Temple and Lehmann bounds for a Coulomb-plus-logarithmic potential for bottom–charm mesons in the s wave

In the continuum in three dimensions, H = −0.4∇² + V(r), in GeV and GeV⁻¹, for a reduced mass of 1.25, with V(r) = −0.1/r + 0.6 ln r. Bound the lowest level E with ℓ = 0, using N-term polynomials in r times r e^(−0.9r) or in r² times r e^(−0.3r²) as reduced radial functions. Errors are relative to the kinetic energy.

Bounds are rounded outwards (lower ones down, upper ones up), and Temple's parameter ρ is rounded down. Errors and the gap come from the printed numbers.

Temple's bound, E ≥ ⟨H⟩ − σ²/(ρ − ⟨H⟩) with σ² = ⟨H²⟩ − ⟨H⟩², follows from (H − E)(H − ρ) ≥ 0. It needs a ρ above ⟨H⟩ and no higher than the rest of this sector's spectrum. Interval arithmetic shows V ≥ 1.0803 − 1.436/r. That Coulomb potential, a constant plus 0.4[−b/r] with b = 3.59, adds 0.4[−b²/(2n + 2)²] to that constant for n nodes. It therefore has its second level at 1.0803 + 0.4[−(3.59/4)²] ≈ 0.7581, so take ρ = 0.75. For reference, node counting gives 0.417163146 < E < 0.417163147, with a kinetic energy near 0.346. The tables give the N-term Ritz upper bound, that state's variance and Temple bound, and Lehmann's lower bound. Brackets give errors from the middle of the node count's interval.

For u = r e^(−0.9r), Hu/u = 0.62/r − 0.324 + 0.6 ln r. ⟨1/r⟩ = 0.9 and ⟨ln r⟩ ≈ 0.334998, so ⟨H⟩ ≈ 0.434999. The square is 0.3844/r² − 0.40176/r + 0.104976 + 0.36 ln²(r) + 0.744 ln(r)/r − 0.3888 ln r, so ⟨H²⟩ ≈ 0.622728 − 0.361584 + 0.104976 + 0.182577 − 0.110486 − 0.130247 ≈ 0.30796 and σ² ≈ 0.11874. Temple subtracts 0.11874/0.31500 ≈ 0.37695.
With u normalized and ru added, the matrices of 1, H and H² are S ≈ [[1, 1.66667], [1.66667, 3.7037]], H ≈ [[0.434999, 0.748331], [0.748331, 2.27407]] and G ≈ [[0.307964, 0.187853], [0.187853, 1.92947]]. From the unrounded entries, Ritz's equation is λ² − 1.50200λ + 0.463555 ≈ 0. Lehmann's bound, the best Temple bound in the span, is the root below ρ of det(G − ρH − λ(H − ρS)), here λ² − 4.68767λ + 1.54316 ≈ 0.
N | Ritz | its σ² | its Temple bound | Lehmann
1 | 0.435 (5.2%) | 0.1187 | 0.058 (104%) | 0.058 (104%)
2 | 0.4341 (4.9%) | 0.1484 | −0.036 (131%) | 0.356 (18%)
3 | 0.4221 (1.4%) | 0.0368 | 0.309 (31%) | 0.400 (5.0%)
4 | 0.41764 (0.14%) | 0.00342 | 0.4073 (2.9%) | 0.4150 (0.63%)
6 | 0.4171675 (0.0013%) | 0.0000531 | 0.41700 (0.047%) | 0.41700 (0.047%)
8 | 0.41716372 (0.00017%) | 0.000119 | 0.41680 (0.10%) | 0.41701 (0.044%)
At N = 8 (0.2 s), the Ritz state's innermost 1% of probability carries 98% of σ², and its outermost 1% carries under 1%. The node count's ρ = 0.942 would take Lehmann's bound to 0.417080 (0.024%).

For u = r e^(−0.3r²), Hu/u = −0.1/r + 0.72 − 0.144r² + 0.6 ln r. ⟨1/r⟩ = 0.4√15/√π ≈ 0.874039, ⟨r²⟩ = 5/2 = 2.5 and ⟨ln r⟩ ≈ 0.273658, so ⟨H⟩ ≈ 0.436791. The square is 0.01/r² − 0.144/r + 0.5184 + 0.0288r − 0.20736r² + 0.020736r⁴ + 0.36 ln²(r) − 0.12 ln(r)/r + 0.864 ln r − 0.1728r² ln r, so ⟨H²⟩ ≈ 0.012000 − 0.125862 + 0.518400 + 0.041954 − 0.518400 + 0.216000 + 0.111092 + 0.003482 + 0.236440 − 0.262220 ≈ 0.23289 and σ² ≈ 0.04210. Temple subtracts 0.04210/0.3132 ≈ 0.1344.
Adding r²u gives S ≈ [[1, 2.5], [2.5, 10.4167]], H ≈ [[0.436791, 1.06481], [1.06481, 7.30812]] and G ≈ [[0.232886, 0.528841], [0.528841, 6.97916]]. From the unrounded entries, Ritz's equation is λ² − 1.56815λ + 0.493990 ≈ 0. Lehmann's is λ² − 1.72256λ + 0.430663 ≈ 0.
N | Ritz | its σ² | its Temple bound | Lehmann
1 | 0.437 (5.7%) | 0.0421 | 0.302 (33%) | 0.302 (33%)
2 | 0.437 (5.7%) | 0.0417 | 0.303 (33%) | 0.303 (33%)
3 | 0.4213 (1.2%) | 0.0218 | 0.354 (18%) | 0.362 (16%)
4 | 0.4209 (1.1%) | 0.0205 | 0.358 (17%) | 0.364 (15%)
6 | 0.4186 (0.42%) | 0.01378 | 0.377 (12%) | 0.380 (11%)
8 | 0.41794 (0.22%) | 0.0105 | 0.386 (9.0%) | 0.388 (8.4%)
At N = 8 (1.3 s), the Ritz state's innermost 1% of probability carries 68% of σ², and its outermost 1% carries 2%.

With ρ = 0.75, the tables give at best 0.41701 ≤ E ≤ 0.41716372, a gap of 0.044%.